Four particles with anharmonic springs: the lowest level of each permutation symmetry

Four particles of equal mass move in the three-dimensional continuum at zero total momentum, with H = Σpᵢ²/2m + Σv(rᵢⱼ) over 6 pairs and v(r) = r² + 0.1 r⁴. Units are ħ = m = 1. Functions of their positions are sorted by Young diagrams, from the symmetric [4] to the antisymmetric [1,1,1,1]. Bound the bottom E of the spectrum for each diagram. Which orderings follow?

Bounds and ranges are rounded outwards (lower ends down, upper ends up). Gaps come from the printed numbers.

Pairs. At zero total momentum H is the sum over pairs of ap² + v with a = 2/4 (Hall–Post), so an even pair is above that operator's lowest even level, and an odd pair above its lowest odd one. These are at least 2.282 and 3.895. On average, even pairs outnumber odd ones by the diagram's content, Σ(column − row).
Stars. H is also half the sum, over each choice of a central particle, of the others moving independently around it in ap² + v with a = 1/3 (Lévy-Leblond). They must fill its levels as if each column of the diagram were one kind of fermion. Let Fₙ be the sum of the lowest n states; labels such as 1p count the levels within a partial wave. A column of length n then contributes [(4 − n)Fₙ + nFₙ₋₁]/2. The lowest states are at or above 1.841 (1s) and 3.133 (1p ×3).
diagram | content | even, odd pairs | pairs: E ≥
[4] | 6 | 6, 0 | 13.69
[3,1] | 2 | 4, 2 | 16.91
[2,2] | 0 | 3, 3 | 18.53
[2,1,1] | −2 | 2, 4 | 20.14
[1,1,1,1] | −6 | 0, 6 | 23.37
Stars beat pairs for none of these; for [1,1,1,1] they give 2 F₃ ≥ 16.21.

Upper bounds come from one determinant for each column, a product that has exactly that symmetry because the columns fill nested sets of oscillator orbitals, the lowest being exp(−r²/2s), filled in the order x, y, z, xx, xy, xz, yy, …. With Q quanta, their internal kinetic energy is (Q + 4.5)/2s, and their potential energy is a sum of Talmi integrals Iₖ, the means of v in the densities r²ᵏ exp(−r²/2s). As v is convex in r², any tangent α + λr² lies below it, and that solvable problem bounds E from the same side (envelope theory). The gap to the best lower bound is relative to the trial state's kinetic energy.
diagram | Q | ⟨V⟩ | s | E ≤ | envelope: E ≥ | gap
[4] | 0 | 6I₀ | 0.309 | 13.71 | 13.34 | 0.27%
[3,1] | 1 | 4I₀ + 2I₁ | 0.303 | 16.94 | 16.45 | 0.33%
[2,2] | 2 | (11/4)I₀ + (5/2)I₁ + (3/4)I₂ | 0.298 | 20.22 | 19.62 | 5.5%
[2,1,1] | 2 | 2I₀ + 4I₁ | 0.3 | 20.17 | 19.62 | 0.28%
[1,1,1,1] | 3 | 6I₁ | 0.297 | 23.39 | 22.83 | 0.16%

What follows. The bounds order 9 of the 10 pairs of diagrams, through chains of these steps: [4] is below [3,1]; [3,1] is below [2,2] and [2,1,1]; [2,2] and [2,1,1] are below [1,1,1,1]. The step from [4] to [3,1] costs between 3.200 and 3.250.